Bound states of a network with ten attractive vertices and two leads

The wires are BD, CJ, DF, DG, IJ of length 1; AB, BC, BE, FH, GI, HK of length 2. Half-infinite leads start at A and H. A continuous ψ has the energy ∫ψ′² + Σαψ(vertex)², with α = −2 at B, C, D, E, H and I; α = −1 at A, F, G and J; α = 0 at K. Count the levels λ = −κ² below the continuum, and bound them.

Bounds on λ and κ are rounded outwards (lower ones down, upper ones up), and for the supersolution κ coth κℓ is rounded down and κ/sinh κℓ up. Percentages and factors come from the printed bounds, and are rounded up.

For given vertex values, named after the vertices, the least energy is approached with ψ linear on the wires and nearly constant on the leads:

−A²/2 + B²/2 − C²/2 + D² − 3E²/2 + F²/2 + G²/2 − H² − I²/2 + J² + K²/2 − AB − BC − 2BD − BE − 2CJ − 2DF − 2DG − FH − GI − HK − 2IJ
= −(1/2)(A + B)² − (3/2)(E + B/3)² + (1/2)(K − H)² − (3/2)(H + F/3)² + (2/3)(F − 3D/2)² + (7/6)(B − 3C/7 − 6D/7)² − (5/7)(C + 3D/5 + 7J/5)² − (11/10)(D + 10G/11 − 6J/11)² + (31/22)(G − 11I/31 − 12J/31)² − (21/31)(I + 37J/21)² + (97/21)J².

With six negative squares, there are exactly six negative levels.

Cutting every wire at its midpoint lowers all levels, and forcing ψ = 0 at a vertex's neighbours raises the lowest. Either way, each attractive vertex is left at the centre of a star, whose κ solves one equation.

vertex | cut star | pinned star
A | κ[1 + tanh(κ)] = 1, κ ≤ 0.64 | κ[1 + coth(2κ)] = 1, κ ≥ 0.398
B | κ[tanh(κ/2) + 3 tanh(κ)] = 2, κ ≤ 0.826 | unbound: Σ1/ℓ = 5/2 ≥ 2
C, I | κ[tanh(κ/2) + tanh(κ)] = 2, κ ≤ 1.362 | κ[coth(κ) + coth(2κ)] = 2, κ ≥ 0.742
D | κ[3 tanh(κ/2)] = 2, κ ≤ 1.223 | unbound: Σ1/ℓ = 3 ≥ 2
E | κ[tanh(κ)] = 2, κ ≤ 2.066 | κ[coth(2κ)] = 2, κ ≥ 1.99
F, G | κ[tanh(κ/2) + tanh(κ)] = 1, κ ≤ 0.888 | unbound: Σ1/ℓ = 3/2 ≥ 1
H | κ[1 + 2 tanh(κ)] = 2, κ ≤ 0.843 | κ[1 + 2 coth(2κ)] = 2, κ ≥ 0.583
J | κ[2 tanh(κ/2)] = 1, κ ≤ 1.044 | unbound: Σ1/ℓ = 2 ≥ 1

So −4.27 ≤ λ₁ ≤ −3.96.

For given vertex values, the least energy plus κ²∫ψ² is a quadratic form. Its matrix Q has the diagonal α + κ×(leads) + Σκ coth κℓ and the off-diagonals −κ/sinh κℓ. At κ = 2.01, (κ coth κℓ, κ/sinh κℓ) is (2.083, 0.549) for ℓ = 1; (2.011, 0.073) for ℓ = 2. Rounded down and applied to (1, 1, 1, 1, 20, 1, 1, 1, 1, 1, 1), Q gives

A: 3.021×1 − 0.073×1 = 2.948
B: 6.116×1 − 0.073×(1 + 1 + 20) − 0.549×1 = 3.961
C: 2.094×1 − 0.073×1 − 0.549×1 = 1.472
D: 4.249×1 − 0.549×(1 + 1 + 1) = 2.602
E: 0.011×20 − 0.073×1 = 0.147
F: 3.094×1 − 0.549×1 − 0.073×1 = 2.472
G: 3.094×1 − 0.549×1 − 0.073×1 = 2.472
H: 4.032×1 − 0.073×(1 + 1) = 3.886
I: 2.094×1 − 0.073×1 − 0.549×1 = 1.472
J: 3.166×1 − 0.549×(1 + 1) = 2.068
K: 2.011×1 − 0.073×1 = 1.938

Such a positive vector with no negative row (a supersolution) makes Q positive semidefinite, so λ₁ ≥ −4.0401. In general Q has one negative pivot for each level below −κ². Take the pivots from A to K.

At κ = 2 they are 3.00, 6.08, 2.08, 4.17, 0.00045, 3.00, 3.00, 4.00, 2.07, 2.86, 2.00, and at 1.999 the negative one is E's −0.00055, so −4.0000 ≤ λ₁ ≤ −3.9960.
At κ = 1.217 they are 1.45, 3.13, 0.672, 2.15, −0.781, 1.40, 1.34, 1.65, 0.652, 0.0028, 1.21, and at 1.216 the negative ones are E's −0.78 and J's −0.0051, so −1.4811 ≤ λ₂ ≤ −1.4786.
At κ = 0.885 they are 0.823, 1.94, 0.137, 1.20, −1.16, 0.558, −0.148, 1.41, 0.457, 0.336, 0.220, and at 0.884 the negative ones are E's −1.2, G's −0.16 and K's −0.044, so −0.7833 ≤ λ₃ ≤ −0.7814.
At κ = 0.802 they are 0.672, 1.65, 0.0067, −3.92, −0.812, 1.56, 1.41, 0.461, −0.0062, 6.69, 0.132, and at 0.801 the negative ones are D's −5.5, E's −0.84, I's −0.011 and K's −3.3, so −0.6433 ≤ λ₄ ≤ −0.6416.
At κ = 0.666 they are 0.432, 1.11, −0.219, 1.11, −1.30, 0.139, −4.12, 0.232, −0.214, 10.9, 0.0055, and at 0.665 the negative ones are C's −0.22, E's −1.3, G's −4.3, I's −0.22 and K's −0.0097, so −0.4436 ≤ λ₅ ≤ −0.4422.
At κ = 0.435 they are 0.055, −2.62, −0.243, 1.66, −1.31, 0.127, −2.29, −0.239, 0.345, 6.23, 0.016, and at 0.434 the negative ones are B's −2.7, C's −0.25, E's −1.3, G's −2.6, H's −0.25 and K's −0.16, so −0.18923 ≤ λ₆ ≤ −0.18835.

Against those upper bounds, κ² of the deepest cut stars overstates the binding energies by at most 6.9%, 26%, a factor of 2.4, a factor of 2.4, a factor of 2.5 and a factor of 4.2, and the supersolution, with κ set just above the numerical ground state's, overstates the first by at most 1.2%.

With R the inverse of the zero-energy form's matrix, changing one α by −1/Rᵥᵥ makes that form singular, and a level passes through zero.

vertex | α | Rᵥᵥ | the count becomes
A | −1 | −152/97 | 5 for α ≥ −55/152 ≈ −0.362
B | −2 | 42/97 | 7 for α < −181/42 ≈ −4.31
C | −2 | −80/97 | 5 for α ≥ −63/80 ≈ −0.788
D | −2 | −34/97 | 5 for α ≥ 29/34 ≈ 0.853
E | −2 | −60/97 | 5 for α ≥ −23/60 ≈ −0.383
F | −1 | 69/97 | 7 for α < −166/69 ≈ −2.41
G | −1 | 52/97 | 7 for α < −149/52 ≈ −2.87
H | −2 | −57/97 | 5 for α ≥ −17/57 ≈ −0.298
I | −2 | −78/97 | 5 for α ≥ −59/78 ≈ −0.756
J | −1 | 21/97 | 7 for α < −118/21 ≈ −5.62
K | 0 | 137/97 | 7 for α < −97/137 ≈ −0.708